Ising model on the breathing kagome lattice, with J₁, J₂, J₃, J₄, J₄′ and h

The infinite breathing kagome lattice has sites (0,0), (2,0), (0,2), repeated with periods (5,0) and (0,5), with metric R² = x² + xy + y². Each site has a spin σ = ±1, and H = Σ J σᵢσⱼ − Σ h σᵢ, counting each pair once, with couplings labelled by symmetry class.

class | R² | example | pairs per site
1 | 4 | (0,0) to (2,0) | 1
2 | 9 | (−3,0) to (0,0) | 1
3 | 19 | (−3,0) to (0,2) | 2
4 | 25 | (0,0) to (5,0) | 2
4′ | 25 | (0,2) to (5,2) | 1

Bound the ground-state energy per site, E₀, for (J₁, J₂, J₃, J₄, J₄′, h) = (20, 3, 19, 4, −4, 16), (5, −1, 3, 3, −3, 18), (2, 2, 2, 1, 2, 21), (3, 1, 1, 1, −1, 4), (3, 1, 1, 1, 1, 1) and (10, 2, 2, 1, −1, 31).

With spatial averages M = ⟨σ⟩ and C = ⟨σᵢσⱼ⟩, the energy per site is E = J₁C₁ + J₂C₂ + 2J₃C₃ + 2J₄C₄ + J₄′C₄′ − hM. An inequality that holds in every state of a small cluster can be averaged over all the cluster's symmetry images. That makes it a linear constraint on these moments in any configuration, periodic or not. Below, a, b, c, … are the values on a cluster's sites, in order, and brackets give the classes of their pairs. Each step adds a constraint that the last optimum violates, and minimizes E again. The steps were picked from a wider search, with the final certificate known.

For (20, 3, 19, 4, −4, 16), E = −16M + 20C₁ + 3C₂ + 38C₃ + 8C₄ − 4C₄′. Term by term, E ≥ −89 at the moments (M, C₁, C₂, C₃, C₄, C₄′) = (1, −1, −1, −1, −1, 1).
On the pair a (0,0), b (5,0) [in class 4], L₁ = ⟨(1−a)(1−b)⟩ = 1 − 2M + C₄ ≥ 0. It was −2 at the last optimum; now linear programming gives E ≥ −73 at (1, −1, −1, −1, 1, 1).
On (0,0), (2,0) [in class 1], L₂ = ⟨(1−a)(1−b)⟩ = 1 − 2M + C₁ ≥ 0. It was −2, but (0, −1, −1, −1, −1, 1) still reaches −73.
On the equilateral triangle a (5,0), b (0,2), c (2,5) [all pairs in class 3], ⟨(a+b+c)²⟩ = 3 + 6C₃ ≥ 1, as the sum is odd, so L₃ = 1 + 3C₃ ≥ 0. It was −2; now E ≥ −143/3 at (0, −1, −1, −1/3, −1, 1).
On (0,0), (2,0), (0,2) [all pairs in class 1], (a+b+c)² ≥ 1 gives L₄ = 1 + 3C₁ ≥ 0. It was −2; now E ≥ −103/3 at (1/3, −1/3, −1, −1/3, −1/3, 1).
On (0,−3), (−5,0), (0,0) [ac in class 2; ab in 3; bc in 4], (a+b+c)² ≥ 1 gives L₅ = 1 + C₂ + C₃ + C₄ ≥ 0. It was −2/3; now E ≥ −97/3 at (1/3, −1/3, −1/3, −1/3, −1/3, 1).
On a (−3,0), b (0,0), c (2,0), d (0,2) [bc, bd, cd in 1; ab in 2; ad in 3; ac in 4], ⟨(a+b+c+d−1)²⟩ = 5 − 8M + 6C₁ + 2C₂ + 2C₃ + 2C₄ ≥ 1, so L₆ = 2 − 4M + 3C₁ + C₂ + C₃ + C₄ ≥ 0. It was −4/3; now E ≥ −91/3 at (0, −1/3, 1/3, −1/3, −1, 1).
On (2,0), (5,0), (0,5) [ab in 2; ac in 3; bc in 4′], (a−b+c)² ≥ 1 gives L₇ = 1 − C₂ + C₃ − C₄′ ≥ 0. It was −2/3; now E ≥ −83/3 at (0, −1/3, 1/3, −1/3, −1, 1/3).
On (0,0), (5,0), (0,2) [ac in 1; bc in 3; ab in 4], (a+b+c)² ≥ 1 gives L₈ = 1 + C₁ + C₃ + C₄ ≥ 0. It was −2/3; now E ≥ −27 at (0, −1/3, −1/3, −1/3, −1/3, 1).
On a (0,−3), b (−3,0), c (0,0), d (2,0), e (0,2) [cd, ce, de in 1; ab, ac, bc in 2; ad, be in 3; ae, bd in 4], ⟨(a+b+c+d+e)²⟩ = 5 + 6C₁ + 6C₂ + 4C₃ + 4C₄ ≥ 1, so L₉ = 2 + 3C₁ + 3C₂ + 2C₃ + 2C₄ ≥ 0. It was −4/3; now E ≥ −77/3 at (1/9, −1/3, 1/9, −1/3, −1/3, 5/9).
The certificate is E + 77/3 = (26/3)L₃ + L₄ + 4L₆ + 4L₇ + 2L₈ + L₉, in which no term is negative. From above, a search of periodic cells suggests σ = −1 only at (−3,−5), (0,−5), (5,−5), (7,−5), (0,0), (7,0), (−5,2), (0,2), (5,2), (−5,5), (7,5), (0,7), with periods (15,0), (0,15) (27-site cell). Per cell 18 of 27, 12 of 27, 36 of 54, 36 of 54 and 6 of 27 pairs are antiparallel, which matches the optimum, so E₀ = −77/3.
Relative to the ordering energy (a uniformly random configuration’s energy minus this one’s), 77/3, the gap went 247%, 184%, 184%, 86%, 34%, 26%, 18%, 7.8%, 5.2%, 0, and dropping one constraint reopens it to 68% (L₃), 7.8% (L₄), 14% (L₆), 10% (L₇), 4.2% (L₈) or 5.2% (L₉). For general couplings the multipliers are (2J₃ − 2J₄ + J₄′)/3 on L₃, (12J₁ − 4J₂ − 24J₄ + 4J₄′ − 5h)/36 on L₄, h/4 on L₆, −J₄′ on L₇, (24J₄ + 8J₄′ − 8J₂ − h)/12 on L₈ and (4J₂ − 4J₄′ − h)/12 on L₉. Varying J₂ alone, the proof holds for 0 ≤ J₂ ≤ 6. Below 0 the structure is beaten by σ = −1 only where x − y ≡ 0 mod 3 (9-site cell), with moments (1/3, −1/3, 1, −1/3, −1/3, −1/3).

For (5, −1, 3, 3, −3, 18), E = −18M + 5C₁ − C₂ + 6C₃ + 6C₄ − 3C₄′. With L₁ to L₉, E ≥ −13 at (2/3, 1/3, −1/3, −1/3, 1/3, 1).
On a (0,−3), b (−3,0), c (2,0), d (0,2) [cd in 1; ab in 2; ac, bd in 3; ad, bc in 4], ⟨(a+b+c+d−1)²⟩ = 5 − 8M + 2C₁ + 2C₂ + 4C₃ + 4C₄ ≥ 1, so L₁₀ = 2 − 4M + C₁ + C₂ + 2C₃ + 2C₄ ≥ 0. It was −2/3; now E ≥ −12 at (1/2, 0, 0, 0, 0, 1).
On the sites of L₉, ⟨(a+b+c+d+e−2)²⟩ = 9 − 20M + 6C₁ + 6C₂ + 4C₃ + 4C₄ ≥ 1, so L₁₁ = 4 − 10M + 3C₁ + 3C₂ + 2C₃ + 2C₄ ≥ 0. It was −1; now E ≥ −83/7 at (3/7, −1/7, 3/7, −1/7, −1/7, 3/7).
The certificate is E + 83/7 = 3L₁ + (15/7)L₂ + (3/7)L₆ + 3L₇ + (8/7)L₁₀ + (1/7)L₁₁. Take σ = −1 only where 2x − y ≡ 0, 3, 14, 19, 20, 28 mod 35 (21-site cell). Per cell 12 of 21, 6 of 21, 24 of 42, 24 of 42 and 6 of 21 pairs are antiparallel, which matches the optimum, so E₀ = −83/7.
Relative to the ordering energy, 83/7, the gap went 9.6%, 1.2%, 0, and dropping one constraint reopens it to 43% (L₁), 5.9% (L₂), 1.2% (L₆), 32% (L₇), 2.1% (L₁₀) or 1.2% (L₁₁). The simpler choice of σ = −1 only where x − y ≡ 0 mod 3 (9-site cell) has moments (1/3, −1/3, 1, −1/3, −1/3, −1/3), so the certificate's nonzero term is L₁₁ = 4/3, and it lies (1/7)·(4/3) = 4/21 above the lower bound.

For (2, 2, 2, 1, 2, 21), E = −21M + 2C₁ + 2C₂ + 4C₃ + 2C₄ + 2C₄′. With L₁ to L₁₁, E ≥ −173/9 at (1, 1, 5/9, −1/3, 1, −1).
On (−3,0), (0,2) [in class 3], L₁₂ = ⟨(1−a)(1−b)⟩ = 1 − 2M + C₃ ≥ 0. It was −4/3; now E ≥ −47/3 at (1, 1, −1/3, 1, 1, −1).
On (0,2), (5,2) [in class 4′], L₁₃ = ⟨(1−a)(1−b)⟩ = 1 − 2M + C₄′ ≥ 0. It was −2; now E ≥ −35/3 at (1, 1, −1/3, 1, 1, 1).
On (−3,0), (0,0) [in class 2], L₁₄ = ⟨(1−a)(1−b)⟩ = 1 − 2M + C₂ ≥ 0. It was −4/3; now E ≥ −51/5 at (3/5, 1/5, 1/5, 1/5, 1/5, 1/5).
On a (2,0), b (5,0), c (0,2), d (5,2), e (0,5), f (2,5) [ac, bd, ef in 1; ab, ce, df in 2; ad, ae, bc, bf, cf, de in 3; af, be, cd in 4′], ⟨(a+b+c+d+e+f−3)²⟩ = 15 − 36M + 6C₁ + 6C₂ + 12C₃ + 6C₄′ ≥ 1, so L₁₅ = 7 − 18M + 3C₁ + 3C₂ + 6C₃ + 3C₄′ ≥ 0. It was −4/5; now E ≥ −10 at (2/3, 1/3, 1/3, 1/3, 1/3, 1/3).
The certificate is E + 10 = 2L₁ + (5/4)L₂ + (5/2)L₁₂ + (5/4)L₁₃ + (5/4)L₁₄ + (1/4)L₁₅. Take σ = −1 only where x − y ≡ 2, 13 mod 20 (12-site cell). Per cell 4 of 12, 4 of 12, 8 of 24, 8 of 24 and 4 of 12 pairs are antiparallel, which matches the optimum, so E₀ = −10.
Relative to the ordering energy, 10, the gap went 92%, 57%, 17%, 2.0%, 0, and dropping one constraint reopens it to 30% (L₁), 17% (L₂), 8.3% (L₁₂), 17% (L₁₃), 17% (L₁₄) or 2.0% (L₁₅). As M = 2/3 − (1/4)L₂ − (1/2)L₁₂ − (1/4)L₁₃ − (1/4)L₁₄ + (1/12)L₁₅, any configuration within ε of E₀ has 2/3 − (1/5)ε ≤ M ≤ 2/3 + (1/3)ε.

For (3, 1, 1, 1, −1, 4), E = −4M + 3C₁ + C₂ + 2C₃ + 2C₄ − C₄′. With L₁ to L₁₅, E ≥ −11/3 at (1/9, −1/3, 1/9, 1/9, −7/9, 1).
On (0,0), (−5,2), (0,2) [ac in 1; ab in 3; bc in 4′], (a−b+c)² ≥ 1 gives L₁₆ = 1 + C₁ − C₃ − C₄′ ≥ 0. It was −4/9; now E ≥ −31/9 at (1/9, −1/3, 1/9, −1/9, −5/9, 7/9).
On a (0,−5), b (0,−3), c (−5,0), d (−3,0), e (0,0), f (2,0), g (−5,2), k (0,2), add these lines, whose means follow the arrows:
  −(b + c + d + e + f + g) → −6M
  2cg + cd + dg + ef + fk → 6C₁
  bd + be + de → 3C₂
  bc + bf + eg → 3C₃
  bg + ce + df → 3C₄
  −ac − 2gk → −3C₄′
  af − ck → 0, in a further class 5, with R² = 39
Over 2⁸ states the least sum is −6, so L₁₇ = 2 − 2M + 2C₁ + C₂ + C₃ + C₄ − C₄′ ≥ 0. It was −2/9; now E ≥ −10/3 at (1/6, −1/3, 1/3, 0, −2/3, 2/3).
The certificate is E + 10/3 = (1/4)L₁ + (1/3)L₆ + (1/4)L₇ + (1/3)L₈ + (1/6)L₁₀ + (3/4)L₁₇. Take σ = −1 only at (0,0), (2,0), (5,2), (2,5), (5,5), with periods (10,0), (0,10) (12-site cell). Per cell 8 of 12, 4 of 12, 12 of 24, 20 of 24 and 2 of 12 pairs are antiparallel, which matches the optimum, so E₀ = −10/3.
Relative to the ordering energy, 10/3, the gap went 10%, 3.3%, 0, and dropping one constraint reopens it to 10% (L₇), 3.3% (L₁₀) or 3.3% (L₁₇). Dropping just L₁, L₆ or L₈ costs nothing. For general couplings the multipliers are (12J₄ + h − 4J₂ − 12J₃ − 2J₄′)/8 on L₁, (2J₁ − 2J₂ − 4J₄ + 2J₄′ + h)/6 on L₆, (4J₃ + h − 4J₂ − 4J₄ − 2J₄′)/8 on L₇, (J₁ − J₂ + 4J₄ + J₄′ − h)/3 on L₈, (4J₂ + 12J₃ + 2J₄′ + h − 4J₁ − 4J₄)/12 on L₁₀ and (4J₂ − 4J₃ + 4J₄ − 6J₄′ − h)/8 on L₁₇. Varying h alone, the proof holds for 2 ≤ h ≤ 5. Below 2 the structure is beaten by σ = −1 only at (0,0), (2,0), (0,2), (5,2), (2,5), (5,5), with periods (10,0), (0,10) (12-site cell), with moments (0, 0, 0, 0, −1, 1).

For (3, 1, 1, 1, 1, 1), E = −M + 3C₁ + C₂ + 2C₃ + 2C₄ + C₄′. With L₁ to L₁₇, E ≥ −29/9 at (0, −1/3, 1/9, −1/3, −1/3, −1).
On the sites of L₁₆, (a+b+c)² ≥ 1 gives L₁₈ = 1 + C₁ + C₃ + C₄′ ≥ 0. It was −2/3, but (0, −1/3, 1/9, 1/3, −1, −1) still reaches −29/9.
On (0,0), (5,0), (0,5) [ab, ac in 4; bc in 4′], (a+b+c)² ≥ 1 gives L₁₉ = 1 + 2C₄ + C₄′ ≥ 0. It was −2; now E ≥ −8/3 at (1/9, −1/3, 1/9, −1/3, −1/3, −1/3).
On a (0,0), b (2,0), c (5,0), d (0,2), e (0,5) [ab, ad, bd in 1; bc, de in 2; be, cd in 3; ac, ae in 4; ce in 4′], ⟨(a+b+c+d+e)²⟩ = 5 + 6C₁ + 4C₂ + 4C₃ + 4C₄ + 2C₄′ ≥ 1, so L₂₀ = 2 + 3C₁ + 2C₂ + 2C₃ + 2C₄ + C₄′ ≥ 0. It was −4/9; now E ≥ −5/2 at (1/6, −1/3, 1/3, −1/3, −1/3, −1/3).
On a (0,0), b (2,0), c (5,0), d (7,0), e (0,2), f (5,2), g (0,5), k (2,5), l (0,7), add:
  −(b + c + e + f + g + k) → −6M
  ab + ae + be + cd + cf + df + gk + gl + kl → 9C₁
  bc + eg + fk → 3C₂
  bf + bg + ce + ck + ek + fg → 6C₃
  ac + ag + bd + dk + el + fl → 6C₄
  bk + cg + ef → 3C₄′
Over 2⁹ states the least sum is −7, so L₂₁ = 7 − 6M + 9C₁ + 3C₂ + 6C₃ + 6C₄ + 3C₄′ ≥ 0. It was −1; now E ≥ −7/3 at (0, −1/3, 1/3, −1/3, −1/3, −1/3).
The certificate is E + 7/3 = (1/6)L₃ + (1/4)L₄ + (1/4)L₁₉ + (1/4)L₂₀ + (1/6)L₂₁. Take σ = −1 only where x − y ≡ 0, 3, 5, 8, 12, 17 mod 20 (12-site cell). Per cell 8 of 12, 4 of 12, 16 of 24, 16 of 24 and 8 of 12 pairs are antiparallel, which matches the optimum, so E₀ = −7/3.
Relative to the ordering energy, 7/3, the gap went 38%, 38%, 14%, 7.1%, 0, and dropping one constraint reopens it to 7.1% (L₄), 7.1% (L₁₉), 4.8% (L₂₀) or 7.1% (L₂₁). Dropping just L₃ costs nothing. The simpler choice of σ = −1 only where x − y ≡ 0 mod 3 (9-site cell) has moments (1/3, −1/3, 1, −1/3, −1/3, −1/3), so the certificate's nonzero term is L₂₀ = 4/3, and it lies (1/4)·(4/3) = 1/3 above the lower bound.

For (10, 2, 2, 1, −1, 31), E = −31M + 10C₁ + 2C₂ + 4C₃ + 2C₄ − C₄′. With L₁ to L₂₁, E ≥ −16 at (3/5, 1/5, 1/5, 1/5, 1/5, 1).
On a cluster of 15 sites, optimized weights (not listed), checked on all 2¹⁵ states, give L₂₂ = 50 − 102M + 27C₁ + 21C₂ + 18C₃ + 15C₄ − 9C₄′ ≥ 0. It was −4; now E ≥ −47/3 at (2/3, 1/3, 1/3, 1/3, 1/3, 1).
The certificate is E + 47/3 = (3/4)L₁ + (31/4)L₂ + (1/4)L₇ + (9/4)L₁₂ + (1/2)L₁₄ + (1/12)L₂₂. Take σ = −1 only where y ≡ 2 mod 10 (6-site cell). Per cell 2 of 6, 2 of 6, 4 of 12, 4 of 12 and 0 of 6 pairs are antiparallel, which matches the optimum, so E₀ = −47/3.
Relative to the ordering energy, 47/3, the gap went 2.1%, 0, and dropping one constraint reopens it to 6.4% (L₁), 30% (L₂), 3.5% (L₁₂), 1.5% (L₁₄) or 2.1% (L₂₂). Dropping just L₇ costs nothing. As C₂ = 1/3 − (1/2)L₁ − (9/10)L₂ − (3/10)L₇ − (3/10)L₁₂ + (1/30)L₂₂, any configuration within ε of E₀ has 1/3 − (6/5)ε ≤ C₂ ≤ 1/3 + (2/5)ε.

The searches whose results were kept took 1 s.